Five neutrons in the 0f7/2 shell with pairing and a hexadecapole force: bounds on the ground state

Five neutrons occupy one j = 7/2 orbit, a finite basis of 8 states, as in the simplest model of ⁴⁵Ca on a ⁴⁰Ca core. In MeV,
H = −2 n₀ + 0.33 n₂ − 0.11 n₄ + 0.33 n₆,
where n_J counts the pairs of angular momentum J = 0, 2, …, 6. The pair energies are those of a hexadecapole–hexadecapole attraction, rounded, with a further 1 MeV of attraction for J = 0. Bound E, the lowest of the six levels with any total spin I.

After allowing for any numerical error, bounds are rounded outwards (lower ones down, upper ones up). Gaps and percentages come from the printed numbers.

⟨H⟩ depends only on the mean n_J ≥ 0, so minimizing it under any conditions that every state obeys bounds E from below. There are 5·4/2 = 10 pairs, so E ≥ 10·(−2) = −20. That minimum has n₀ = 10.

The square of the rank-k multipole operator (k = 1, …, 7) can't be negative. Recoupled into pairs, it is G_k = 5 + 2 Σ R_k(J) n_J ≥ 0, with R_k(J) = −8{7/2 7/2 J; 7/2 7/2 k} (a 6j symbol). The three holes form pairs too. In a channel of w = 2J + 1 states, reordering the operators counts h_J = n_J + w(1 − 2·5/8) ≥ 0 of them, so n₀ ≥ 1/4, n₂ ≥ 5/4, n₄ ≥ 9/4 and n₆ ≥ 13/4. With v particles unpaired (the seniority), the quasi-spin Casimir gives n₀ = (5 − v)(5 − v)/16. The levels divide into 1 with v = 1 and 5 with v = 3, so n₀ ≤ 1.

Of these 12 inequalities the minimum violates eight. Each step imposes the violated one that raises the bound most. Only the closest runners-up are named, and bounds come from the unrounded minima.
1. Imposing n₀ ≤ 1 gives E ≥ −2.99, at n₀ = 1 and n₄ = 9. In its place, G₇ (which was −15) would give −4.75, G₁ (which was −15) would give −6.90 and G₅ (which was −15) would give −8.54.
2. Imposing n₆ ≥ 13/4 gives E ≥ −1.56, at n₀ = 1, n₄ = 23/4 and n₆ = 13/4. In its place, G₅ (which was −5.0) would give −1.85, G₁ (which was −3.6) would give −1.87 and n₂ ≥ 5/4 would give −2.44.
3. G₅ = 5 − (6006 n₀ − 3146 n₂ + 2678 n₄ + 742 n₆)/3003 is −2.93 there. Imposing G₅ ≥ 0 gives E ≥ −0.90, at n₀ = 1, n₂ ≈ 1.5112, n₄ ≈ 4.2388 and n₆ = 13/4. In its place, n₂ ≥ 5/4 would give −1.01.
4. G₁ = 5 − (126 n₀ + 102 n₂ + 46 n₄ − 42 n₆)/63 is −0.375 there. Imposing G₁ ≥ 0 gives E ≥ −0.83, at n₀ = 1, n₂ = 23/16, n₄ = 45/11 and n₆ ≈ 3.47.
Now all 12 hold, and n₆ ≥ 13/4 is no longer tight. The linear program's multipliers give a certificate, in which no term after the first is negative in this sector. Using Σ n_J = 10,
H = −83/100 + (133/100) (1 − n₀) + (429/1400) G₅ + (243/1400) G₁ ≥ −83/100.
Leaving out one group at a time, the linear program falls to −1.58 without seniority and to −1.01 without the odd-rank G_k, and can spare the even-rank G_k or the hole pairs.

Trial states in this sector bound E from above. The best vector in 6 determinants (8 ms), with n_J ≈ 1.00, 1.67, 3.00, 4.33, gives E ≤ −0.34. (The state of seniority 1 does as well, to two decimals.) The best vector's excess of 0.49 MeV over −0.83 comes from the certificate's terms (multiplier times value in the unrounded state), led by (429/1400)·1.00 for G₅ (63%) and (243/1400)·1.00 for G₁ (35%). The other 2% is rounding.

For O of the form a†a†a† (T1) or a†a†a (T2), the three-body terms of O†O + OO† ≥ 0 cancel, which leaves 16 matrix conditions on the n_J, of size ≤ 4. Step 4 violates four, above all T2 at rank 11/2. That one implies −18 n₀ + 33 n₂ − 12 n₄ + 3 n₆ ≥ 0, where step 4 has −9.2, and this cut alone gives −0.71. With all 16, a minimum (uncertified) has n_J ≈ 1.00, 1.60, 3.70, 3.70.
conditions | E ≥ | gap | time
sum rules | −20.00 | 1414% | <1 ms
linear program | −0.83 | 35% | 1 ms
+ T1 | −0.83 | 35% | 20 ms
+ T2 | −0.66 | 23% | 40 ms
Gaps to the upper bound are shares of the 1.39 MeV of binding below 1.05, the mean energy of all states. So −0.66 ≤ E ≤ −0.34 MeV, with the lower bound from the T2 row, whose own certificate isn't printed.

For neighbouring particle numbers, the two lower bounds and the upper one are:
neutrons | levels | linear program | + T1, T2 | E ≤
3 | 6 | −1.57 | −1.40 | −1.08
4 | 8 | −2.18 | −2.18 | −2.17
5 | 6 | −0.83 | −0.66 | −0.34
6 | 4 | −0.53 | −0.53 | −0.52
The second difference E(4) + E(6) − 2E(5) is therefore between −2.03 and −1.37 MeV. So E(5) lies above the mean of its neighbours.